Proving Temple's hypothesis for ¹A₁′, ³A₂″ and ¹A₂″ in He₂H₃⁵⁺ (trigonal bipyramid, R = 1 bohr)

Two electrons move in the continuum around fixed nuclei: He(1) and He(2) are the poles of a trigonal bipyramid with every edge R, and H(1), H(2) and H(3) go round its equator, where R = 1. In atomic units Ĥ = h₁ + h₂ + 1/r₁₂, with h = −∇²/2 − 2/r_He(1) − 2/r_He(2) − 1/r_H(1) − 1/r_H(2) − 1/r_H(3). Energies omit the nuclear repulsion, 3·1/1 + 6·2/1 + 4/1.633 ≈ 17.449. The point group is D3h, with He(1) at (0, 0, 0.82) and H(1) at (0.58, 0, 0) and the others placed by symmetry. In each of the sectors ¹A₁′ (totally symmetric), ³A₂″ (transforming like z) and ¹A₂″, the levels are E₀ ≤ E₁ ≤ …, with each multiplet counted once. How much repulsion must a bound on E₁ keep for Temple's inequality to bound E₀?

Bounds are rounded outwards (lower ones and ρ down, upper ones up). Gaps and widths come from the printed numbers, and the gaps are rounded up.

For a normalized ψ of K symmetrized correlated Gaussians, λ = ⟨Ĥ⟩ is an upper bound and r = (Ĥ − λ)ψ is the residual. If λ < ρ ≤ E₁, then (Ĥ − E₀)(Ĥ − ρ) ≥ 0, which gives Temple's E₀ ≥ λ − ‖r‖²/(ρ − λ). Even with half its kinetic energy, h is certified to stay above −9.1. So with T the electrons' kinetic energy and any s > 0, Ĥ + c ≥ (T + s)/2 for c = 18.2 + s/2. Dividing the product by Ĥ + c discounts the residual's short wavelengths, and gives the weighted bound E₀ ≥ λ − μ(ρ + c)/(ρ − λ) for a certified μ ≥ 2⟨r|(T + s)⁻¹|r⟩. Both norms are rounded up far enough to cover the rounding of λ.

The states of h below −1.21 are counted by the eigenvalues above 1 of its Birman–Schwinger kernel. Expanding that in 1925 Sturmians, with a bound on the rest, shows that eigenvalue number 30 is at most 0.956, so there are only 29: 6×a₁′ + 4×a₂″ + 6×e′ + 3×e″ + a₂′. Gaussian orbitals |i⟩ approximate those, and 2×a₁′ + 2×a₂″ + e″ + e′ more, marked °, allow for correlation. Bounds on their residuals prove h ≥ Σ eᵢ|i⟩⟨i| − 1.21(1 − P), where P projects on all 37. These are the main ones used below, with their radius about the centre of charge, their mean inverse distance from each kind of centre (which shows where they sit) and their e:

orbital | √⟨r²⟩ | ⟨1/r_He(1)⟩ | ⟨1/r_H(1)⟩ | e
1a₁′ | 0.806 | 1.31 | 1.33 | −7.133
1a₂″ | 1.04 | 1.56 | 0.98 | −5.601
2a₁′ | 1.33 | 1.15 | 0.95 | −3.532
3a₁′ | 1.8 | 0.70 | 0.69 | −2.998
2a₂″ | 2.3 | 0.64 | 0.53 | −2.416
4a₁′ | 2.9 | 0.50 | 0.47 | −1.790
3a₂″ | 2.5 | 0.52 | 0.49 | −1.639
4a₂″ | 3.9 | 0.37 | 0.33 | −1.380
6a₂″° | 2.3 | 1.19 | 0.76 | −0.347

Without repulsion a configuration has its bare energy, the sum of its e. A state with an electron outside P is only known to lie above −7.133 − 1.21 = −8.343, a ceiling on every bound from these orbitals. Bazley's projection restores part of the repulsion: by Cauchy–Schwarz, 1/r₁₂ is at least the operator that is (Q r₁₂ Q)⁻¹ on a set Q of configurations and 0 elsewhere, so that replacement lowers every level. A bound is set either by an eigenvalue of the matrix inside Q or by something left outside. Q starts from the lowest two configurations. Each later step adds the lowest one outside if that holds the bound down, and otherwise the one that gains most at that step. The first few give a certificate: with their bare energies D on a diagonal and a rounded matrix M ≥ Q r₁₂ Q, completing squares in D + M⁻¹ − x leaves as many negative ones as there are eigenvalues below x. That is done with the exact M⁻¹ and shown rounded, without terms under 0.0005, and rounding M and x can leave it a little below the table's row for the same configurations. The conclusions use each table's last row, and not these short certificates. Each table also shows how far below λ the two bounds on E₀ fall with that ρ, rounded up.

¹A₁′ has 8·9/2 (a₁′⊗a₁′) + 6·7/2 (a₂″⊗a₂″) + 7·8/2 (e′⊗e′) + 4·5/2 (e″⊗e″) + 1·2/2 (a₂′⊗a₂′) = 96 configurations. With K = 64 (41 s), λ = −13.113613, ‖r‖² = 0.347, s = 2, c = 19.2 and μ = 8.14×10⁻⁵.

added to Q | its bare energy | ρ set by | ρ | ρ − λ | Temple gap | weighted gap
nothing |  | (1a₂″)² | −11.202 | 1.911613 | 0.182 | 0.000341
(1a₁′)² | −7.133 − 7.133 = −14.266 | (1a₂″)² | −11.202 | 1.911613 | 0.182 | 0.000341
(1a₂″)² | −5.601 − 5.601 = −11.202 | 1a₁′ 2a₁′ | −10.665 | 2.448613 | 0.142 | 0.000284
1a₁′ 2a₁′ | −7.133 − 3.532 = −10.665 | Q's matrix | −10.410 | 2.703613 | 0.129 | 0.000265
(2a₁′)² | −3.532 − 3.532 = −7.064 | Q's matrix | −10.384 | 2.729613 | 0.128 | 0.000263
1a₂″ 2a₂″ | −5.601 − 2.416 = −8.017 | Q's matrix | −10.369 | 2.744613 | 0.127 | 0.000262
1a₂″ 6a₂″° | −5.601 − 0.347 = −5.948 | Q's matrix | −10.361 | 2.752613 | 0.127 | 0.000262
all 96 |  | Q's matrix | −10.305 | 2.808613 | 0.124 | 0.000258

Dropping the repulsion already gives ρ > λ. For the first three, with x = −10.412:

rows of M | rows of M⁻¹, to four decimals | diagonal of D + M⁻¹ − x
1.045  −0.256  0.178 | 1.0141  0.1746  −0.0848 | −2.8399
−0.256  1.311  −0.363 | 0.1746  0.8526  0.2015 | 0.0626
0.178  −0.363  1.382 | −0.0848  0.2015  0.7874 | 0.5344

The quadratic form is about −2.840(v₁ − 0.061v₂ + 0.030v₃)² + 0.537(v₃ + 0.366v₂)² + 0.0016v₂². Outside Q nothing is below 1a₁′ 3a₁′ at −10.131, so E₁ ≥ −10.412, against the table's −10.410.

³A₂″ has 8·6 (a₁′⊗a₂″) + 7·4 (e′⊗e″) = 76 configurations. With K = 64 (42 s), λ = −11.972730, ‖r‖² = 0.308, s = 5, c = 20.7 and μ = 4.27×10⁻⁵.

added to Q | its bare energy | ρ set by | ρ | ρ − λ | Temple gap | weighted gap
nothing |  | 1a₁′ 2a₂″ | −9.549 | 2.423730 | 0.128 | 0.000197
1a₁′ 1a₂″ | −7.133 − 5.601 = −12.734 | 1a₁′ 2a₂″ | −9.549 | 2.423730 | 0.128 | 0.000197
1a₁′ 2a₂″ | −7.133 − 2.416 = −9.549 | 1a₂″ 2a₁′ | −9.133 | 2.839730 | 0.109 | 0.000174
1a₂″ 2a₁′ | −5.601 − 3.532 = −9.133 | Q's matrix | −9.099 | 2.873730 | 0.108 | 0.000173
1a₁′ 4a₂″ | −7.133 − 1.380 = −8.513 | Q's matrix | −9.088 | 2.884730 | 0.107 | 0.000172
1a₁′ 6a₂″° | −7.133 − 0.347 = −7.480 | Q's matrix | −9.073 | 2.899730 | 0.107 | 0.000172
1a₂″ 4a₁′ | −5.601 − 1.790 = −7.391 | Q's matrix | −9.068 | 2.904730 | 0.107 | 0.000171
all 76 |  | Q's matrix | −9.055 | 2.917730 | 0.106 | 0.000171

Dropping the repulsion already gives ρ > λ. For the first three, with x = −9.1:

rows of M | rows of M⁻¹, to four decimals | diagonal of D + M⁻¹ − x
1.460  −0.191  −0.339 | 0.7225  0.0521  0.1325 | −2.9115
−0.191  2.251  0.157 | 0.0521  0.4507  −0.0297 | 0.0017
−0.339  0.157  1.787 | 0.1325  −0.0297  0.5873 | 0.5543

The quadratic form is about −2.911(v₁ − 0.018v₂ − 0.046v₃)² + 0.560(v₃ − 0.049v₂)² + 0.0013v₂². Outside Q nothing is below 1a₁′ 3a₂″ at −8.772, so E₁ ≥ −9.1, against the table's −9.099.

¹A₂″ has 8·6 (a₁′⊗a₂″) + 7·4 (e′⊗e″) = 76 configurations. With K = 64 (42 s), λ = −11.443320, ‖r‖² = 0.426, s = 5, c = 20.7 and μ = 8.98×10⁻⁵.

added to Q | its bare energy | ρ set by | ρ | ρ − λ | Temple gap | weighted gap
nothing |  | 1a₁′ 2a₂″ | −9.549 | 1.894320 | 0.225 | 0.000529
1a₁′ 1a₂″ | −7.133 − 5.601 = −12.734 | 1a₁′ 2a₂″ | −9.549 | 1.894320 | 0.225 | 0.000529
1a₁′ 2a₂″ | −7.133 − 2.416 = −9.549 | 1a₂″ 2a₁′ | −9.133 | 2.310320 | 0.185 | 0.000450
1a₂″ 2a₁′ | −5.601 − 3.532 = −9.133 | Q's matrix | −9.086 | 2.357320 | 0.181 | 0.000443
1a₁′ 4a₂″ | −7.133 − 1.380 = −8.513 | Q's matrix | −9.073 | 2.370320 | 0.180 | 0.000441
1a₁′ 6a₂″° | −7.133 − 0.347 = −7.480 | Q's matrix | −9.053 | 2.390320 | 0.179 | 0.000438
1a₂″ 3a₁′ | −5.601 − 2.998 = −8.599 | Q's matrix | −9.048 | 2.395320 | 0.178 | 0.000437
all 76 |  | Q's matrix | −9.025 | 2.418320 | 0.177 | 0.000434

Dropping the repulsion already gives ρ > λ. For the first three, with x = −9.087:

rows of M | rows of M⁻¹, to four decimals | diagonal of D + M⁻¹ − x
0.948  −0.234  0.175 | 1.1065  0.1037  −0.1410 | −2.5405
−0.234  2.238  −0.191 | 0.1037  0.4625  0.0569 | 0.0005
0.175  −0.191  1.233 | −0.1410  0.0569  0.8399 | 0.7939

The quadratic form is about −2.541(v₁ − 0.041v₂ + 0.055v₃)² + 0.802(v₃ + 0.064v₂)² + 0.0015v₂². Outside Q nothing is below 1a₁′ 3a₂″ at −8.772, so E₁ ≥ −9.087, against the table's −9.086.

Below, E₀ is enclosed by λ and the smallest gap. Separate Ritz calculations bound E₁ from above. The width of E₀'s enclosure is given relative to the ionization energy (the ion's ground energy, from a separate trial function, less this level's upper bound: −7.132 + 13.113 = 5.981 for ¹A₁′, −7.132 + 11.972 = 4.840 for ³A₂″, −7.132 + 11.443 = 4.311 for ¹A₂″).

sector | leading configurations of E₀ → E₁ (uncertified) | E₀ | width | E₁ | E₁ − E₀
¹A₁′ | (1a₁′)² (98%) → (1a₂″)² (79%) | [−13.113871, −13.113613] | 0.0043% | [−10.305, −10.262] | [2.808, 2.852]
³A₂″ | 1a₁′ 1a₂″ (over 99%) → 1a₁′ 2a₂″ (97%) | [−11.972901, −11.972730] | 0.0035% | [−9.055, −9.044] | [2.917, 2.929]
¹A₂″ | 1a₁′ 1a₂″ (97%) → 1a₁′ 2a₂″ (95%) | [−11.443754, −11.443320] | 0.010% | [−9.025, −9.001] | [2.418, 2.443]

The second Ritz value of ψ's Gaussians, −10.223 in ¹A₁′, −8.945 in ³A₂″ and −8.896 in ¹A₂″, is above E₁ and would be a false ρ. The lowest triplet is ³A₂″, as the same methods give ³E′ ≥ −10.617, ³A₁′ ≥ −9.916, ³E″ ≥ −9.183 and at least −8.343 in every other sector.